15 strictly correlated electrons in a harmonic dot

In the continuous plane, 15 electrons have the angle-averaged density ρ of oscillator orbitals of unit length. By radial nodes and angular momentum, the occupations are 2 in (0, 0), 4 in (0, 1), 2 in (1, 0), 4 in (0, 2) and 3 in (1, 1). Pairs at distance d repel with w = 1/d. V is the least mean repulsion of any plan, a joint distribution of the 15 positions with density ρ.

Bounds on V and on integrals are rounded outwards (lower ones down, upper ones up), and percentages come from the printed numbers unless stated otherwise. The tangent's constant term is rounded down.

For a closed-form bound, project each position stereographically to a unit vector X in three dimensions, with r = 1.3 on the equator. Then 1/d = cc′/|X − X′| for c² = 2.6/(1.69 + r²). By its tangent in |X − X′|² near 1.45², 1/|X − X′| is at least 0.7064 + 0.328 X·X′. The pair sums are squares of Σc and ΣcX less self-terms, and a mean square is at least the squared mean. With ∫ρc ≥ 12.60, ∫ρc² ≤ 11.17 and |∫ρcX| ≥ 0.86, this gives V ≥ ½[0.7064(12.60² − 11.17) + 0.328(0.86² − 11.17)] ≥ 50.4.

Upper bounds. The mean number N(r) within r is 1, 2, … at r = 0.491, 0.694, 0.858, 1.01, 1.14, 1.28, 1.41, 1.54, 1.67, 1.80, 1.94, 2.09, 2.27, 2.52. Cut ρ into 1500 thin annuli of equal weight, deal them into 100 equally likely configurations, optimize each one's angles and rotate it at random. Placing electrons at N(r) = t, 1 + t, 2 + t, … for 0 < t < 1 gives V ≤ 58.237, the zigzag t, 2 − t, 2 + t, 4 − t, 4 + t, … gives 58.167, and annealing the deal gives 58.104 (6 s).

Lower bounds. Suppose w ≥ g = u(r) + u(r′) + Σ_{l≤L} K_l(r, r′) cos lθ at all radii and mutual angles θ, where each kernel K_l is positive semidefinite. Summed over all pairs and self-pairs, its term is a sum of squared multipole moments, which average at least those of ρ (zero for l > 0). So V ≥ 14∫ρu + ½∬ρρK₀ − ½Σ∫ρK_l(r, r). A semidefinite program finds g in 20 radial splines, and interval arithmetic checks it everywhere, lowering it slightly where needed. Gaps to the best plan are relative to its repulsion:
L | unknowns | V ≥ | gap | time | g at r = r′ = 1.5
0 | 210 | 39.624 | 32% | 5 s | 0.333
1 | 420 | 50.862 | 12% | 6 s | 0.470 + 0.205 cos θ
2 | 630 | 55.112 | 5.1% | 8 s | 0.551 + 0.321 cos θ + 0.104 cos 2θ
3 | 840 | 56.899 | 2.1% | 12 s | 0.604 + 0.401 cos θ + 0.168 cos 2θ + 0.057 cos 3θ
4 | 1050 | 57.650 | 0.78% | 11 s | 0.641 + 0.460 cos θ + 0.214 cos 2θ + 0.094 cos 3θ + 0.032 cos 4θ
6 | 1470 | 58.031 | 0.13% | 19 s | 0.681 + 0.524 cos θ + 0.267 cos 2θ + 0.136 cos 3θ + 0.065 cos 4θ + 0.026 cos 5θ + 0.007 cos 6θ
8 | 1890 | 58.045 | 0.10% | 22 s | 0.686 + 0.533 cos θ + 0.275 cos 2θ + 0.144 cos 3θ + 0.070 cos 4θ + 0.031 cos 5θ + 0.011 cos 6θ + 0.002 cos 7θ
12 | 2730 | 58.047 | 0.098% | 48 s | 0.686 + 0.532 cos θ + 0.274 cos 2θ + 0.143 cos 3θ + 0.070 cos 4θ + 0.031 cos 5θ + 0.011 cos 6θ + 0.002 cos 7θ
Terms of g under 0.0005 in size are left out.

So 58.047 ≤ V ≤ 58.104. What follows is uncertified. In the best plan, multipole fluctuations account for 5% of the unrounded gap (l = 0), 4% (l = 1), 7% (l = 2), 6% (l = 3), 3% (l = 4), 2% (l = 5), 2% (l = 6) and 3% (l = 7). The rest is any other l, w − g on the plan's pairs, and discretization.

The bound's derivative approximates the Kantorovich potential v = δV/δρ; a trap −v would balance the repulsion. The last three columns are averages over the best plan, for an electron at r and for the count within r:
r | N(r) | ρ | v − v(3) | r² × outward force | distance to nearest neighbour | count's variance
0.22 | 0.20 | 1.3 | 6.44 | 0.04 | 0.91 | 0.2
0.38 | 0.59 | 1.3 | 6.30 | 0.16 | 0.88 | 0.2
0.72 | 2.15 | 1.3 | 5.78 | 1.06 | 0.90 | 0.5
0.96 | 3.69 | 1.1 | 5.24 | 2.26 | 0.93 | 0.3
1.2 | 5.40 | 0.98 | 4.61 | 4.08 | 0.98 | 0.3
1.4 | 6.91 | 0.87 | 4.02 | 5.97 | 0.98 | 0.3
1.6 | 8.45 | 0.77 | 3.40 | 8.04 | 1.0 | 0.3
1.8 | 9.99 | 0.67 | 2.78 | 9.79 | 1.1 | 0.7
2 | 11.43 | 0.54 | 2.19 | 11.38 | 1.2 | 0.4
2.2 | 12.65 | 0.39 | 1.65 | 12.49 | 1.2 | 0.7
2.7 | 14.45 | 0.11 | 0.525 | 13.96 | 1.5 | 0.3
3 | 14.83 | 0.039 | 0 | 14.34 | 1.7 | 0.1

How closely the rounded series for g follow w at r = r′ = 1.5 (rounded and not yet lowered, they can slightly exceed it):
θ | w | L = 1 | L = 2 | L = 4 | L = 12
15° | 2.554 | 0.668 | 0.951 | 1.353 | 1.581
30° | 1.288 | 0.648 | 0.881 | 1.130 | 1.209
45° | 0.871 | 0.615 | 0.778 | 0.868 | 0.871
60° | 0.667 | 0.573 | 0.660 | 0.654 | 0.665
75° | 0.548 | 0.523 | 0.544 | 0.524 | 0.548
90° | 0.471 | 0.470 | 0.447 | 0.459 | 0.471
105° | 0.420 | 0.417 | 0.378 | 0.419 | 0.419
120° | 0.385 | 0.368 | 0.339 | 0.382 | 0.386
150° | 0.345 | 0.292 | 0.325 | 0.334 | 0.345
180° | 0.333 | 0.265 | 0.334 | 0.333 | 0.333

Each program's dual is a relaxed pair distribution. In any plan 15 + 2⟨Σ_{i<j} cos lθ⟩ is a mean square, but these distributions need to keep it nonnegative only for l ≤ L:
l | L = 1 | L = 2 | L = 4 | L = 12 | plan
1 | 0.2 | 0.1 | 0.3 | 0.2 | 0.2
2 | −188 | 1.1 | 0.8 | 1.4 | 1.1
3 | 56 | −177 | 0.5 | 0.6 | 1.3
4 | 204 | 67 | 8 | 2.3 | 0.8
5 | −48 | 33 | −123 | 13 | 18
6 | −151 | 173 | 85 | 5 | 6